Bose–Hubbard model on the sodalite net at fixed chemical potential: moment bootstrap

Each site of the infinite sodalite net (the corners and edges of space-filling truncated octahedra) holds any number of bosons, n = b†b. A site has 4 neighbours.
H = −Σ_⟨ij⟩ (b_i†b_j + h.c.) + (3/2) Σ n_i(n_i − 1) + Σ n_i.
Bound e, the lowest energy per site over all particle numbers.

Bounds and proved ranges are rounded outwards (lower ends down, upper ends up). Gaps come from the rounded bounds.

For a first lower bound, dropping (b_i − b_j)†(b_i − b_j) ≥ 0 from every bond leaves (3/2)n(n − 1) − 3n on each site. For n = 0, 1, 2, … this convex function starts 0, −3, −3, 0, so e ≥ −3.

Trial states give the upper bounds −1.872 from a mean-field product with ⟨n⟩ = 1.20 and |⟨b⟩| = 1.06; −1.896 from a product of clusters of 4 sites.

The bootstrap works with the moments of a large periodic lattice's ground state, which stays a ground state when averaged over the space group, complex conjugation and the global phase. Let 1 be a neighbour of site 0, and average over the choices. Then
e = ⟨n⟩ + (3/2)⟨b†²b²⟩ − 4⟨b₀†b₁⟩.
Minimizing this under constraints that the ground state obeys gives a lower bound. For any operators O, the matrix ⟨O†O′⟩ is positive (positivity), and ⟨[H, O]⟩ = 0 (stationarity). As no O can lower the energy, the matrix G(O, O′) = ½⟨O†[H, O′] + O′†[H, O]⟩ is positive too (stability). For example,
G(b, b) = −⟨n⟩ − 3⟨b†²b²⟩ + 4⟨b₀†b₁⟩
G(b†, b†) = 1 + 7⟨n⟩ + 3⟨b†²b²⟩ − 4⟨b₀†b₁⟩
G(n, n) = 4⟨b₀†b₁⟩
G(b², b²) = −5⟨b†²b²⟩ − 6⟨b†³b³⟩ + 8⟨b₀†²b₀b₁⟩
G(b†b², b†b²) = −4⟨b†²b²⟩ − 10⟨b†³b³⟩ − 3⟨b†⁴b⁴⟩ + 8⟨b₀†²b₀b₁⟩ + 4⟨b₀†³b₀²b₁⟩
G(b†², b†²) = 10 + 56⟨n⟩ + 41⟨b†²b²⟩ + 6⟨b†³b³⟩ − 16⟨b₀†b₁⟩ − 8⟨b₀†²b₀b₁⟩
G(b, b†b²) = −4⟨b†²b²⟩ − 3⟨b†³b³⟩ + 4⟨b₀†²b₀b₁⟩

The first rung is positivity for the operators 1, b₀², b₀³, and b, b† and n on site 0 and its 4 neighbours. Later rungs add stationarity and stability, which grow with the moments in use, and these groups of operators with their adjoints (not counting any that the first rung has):
hops (8 operators): b_i†b_j, n_j on bonds at site 0
far (20 operators): b within two steps
two-step (32 operators): b_i†b_k for two-step paths that contain site 0
cubics (42 operators): b_i, n_i b_i, n_i b_j, b_i†b_j² on the hops' bonds
pairs (17 operators): b_i², b_i b_j there
quartics (25 operators): b_i†²b_i², b_i†²b_i b_j, n_i n_j there
integers: ⟨O†(n₀ − m)(n₀ − m − 1)O′⟩ is positive, for m = 0…3 and O of degree 2 or less
Each dual certificate is checked in interval arithmetic. Its residual is controlled by a priori bounds ⟨b†ᵏbᵏ⟩ ≤ 2.0, 2.7, 4.8, 9.2, … for k = 1, 2, …, which follow from G(bᵏ, bᵏ) ≥ 0.

Each row keeps the earlier constraints. Where there was a choice, the first column shows the gap that each candidate would leave, and the best was taken. Gaps to −1.896 are relative to the size of the best trial state's hopping energy, which is 4.56.
gap if added | added | moments | largest matrix | e ≥ | gap | seconds (other candidates excluded)
– | first rung | 9 | 6 | −3.376 | 32% | 0.03
– | stationarity and stability | 15 | 6 | −3.376 | 32% | 0.03
hops 6.8%, far 32%, two-step 14%, cubics 9.1%, pairs 32%, quartics 27%, integers 24% | hops | 54 | 14 | −2.208 | 6.8% | 0.05
far 6.8%, two-step 4.8%, cubics 4.8%, pairs 6.2%, quartics 4.7%, integers 6.8% | quartics | 129 | 39 | −2.110 | 4.7% | 0.1
far 4.6%, two-step 2.9%, cubics 4.2%, pairs 4.7%, integers 4.5% | two-step | 284 | 71 | −2.029 | 2.9% | 0.4
far 2.5%, cubics 2.7%, pairs 2.9%, integers 2.9% | far | 296 | 71 | −2.008 | 2.5% | 0.5
cubics 2.0%, pairs 2.4%, integers 2.5% | cubics | 507 | 71 | −1.989 | 2.0% | 2
pairs 2.0%, integers 2.0% | pairs | 507 | 71 | −1.988 | 2.0% | 1
– | integers | 519 | 71 | −1.988 | 2.0% | 2
The last rung has 55 stationarity equations. Its gap is 4.8%* without quartics, 4.3% without stability, 3.0% without two-step, 2.7% without far, 2.4% without cubics, 2.3% without hops, 2.1% without stationarity and still 2.0% without pairs or without integers. An asterisk means that the solver stalled short of the optimum, and the entry is the best that was certified with those constraints or some of them.

Some optimal moments of the first and last rungs follow. They are uncertified, and quantities at an optimum use their unrounded values. Extremizing a moment on the last rung, with the energy held below the best trial state's, proves a range for it. A dash marks a first-rung moment that isn't in e.
moment | first rung | last rung | proved range
⟨n⟩ | 1.50 | 1.23 | 1.11 to 1.29
⟨b†²b²⟩ | 0.75 | 0.97 | 0.78 to 1.08
⟨b₀†b₁⟩ | 1.50 | 1.17 | 1.04 to 1.22
⟨n₀n₁⟩ | – | 1.42 | 1.17 to 1.57
⟨b†³b³⟩ | – | 0.48 | 0.31 to 0.57
At the last optimum, G(b, b†b²)² ≤ G(b, b) G(b†b², b†b²) reads 0.795² ≤ 0.528 × 2.70. The density is strictly between 1 and 2, which excludes a Mott insulator of integer filling. Maximizing e under the same constraints, with no trial state, gives e ≤ −0.025. In all, −1.988 ≤ e ≤ −1.896. Fitted to the last rung's moments, the operator A ≈ b₀ + 0.33n₀b₀ − 0.33 Σ_j b_j + 0.016n₀ Σ_j b_j − 0.017 Σ_j n_j b_j has ⟨A†A⟩ = 0.00037 before rounding, against 1.2 for its first term alone, so its square is a nearly tight constraint.

With stationarity, stability, hops, quartics and two-step added, at other chemical potentials:
coefficient of Σ n | e ≥ | trial state's e | ⟨n⟩
5/2 | −0.583 | −0.499 | 0.43 to 0.80
7/4 | −1.21 | −1.09 | 0.67 to 1.08
1/4 | −3.06 | −2.90 | 1.19 to 1.63
−1/2 | −4.29 | −4.10 | 1.45 to 1.90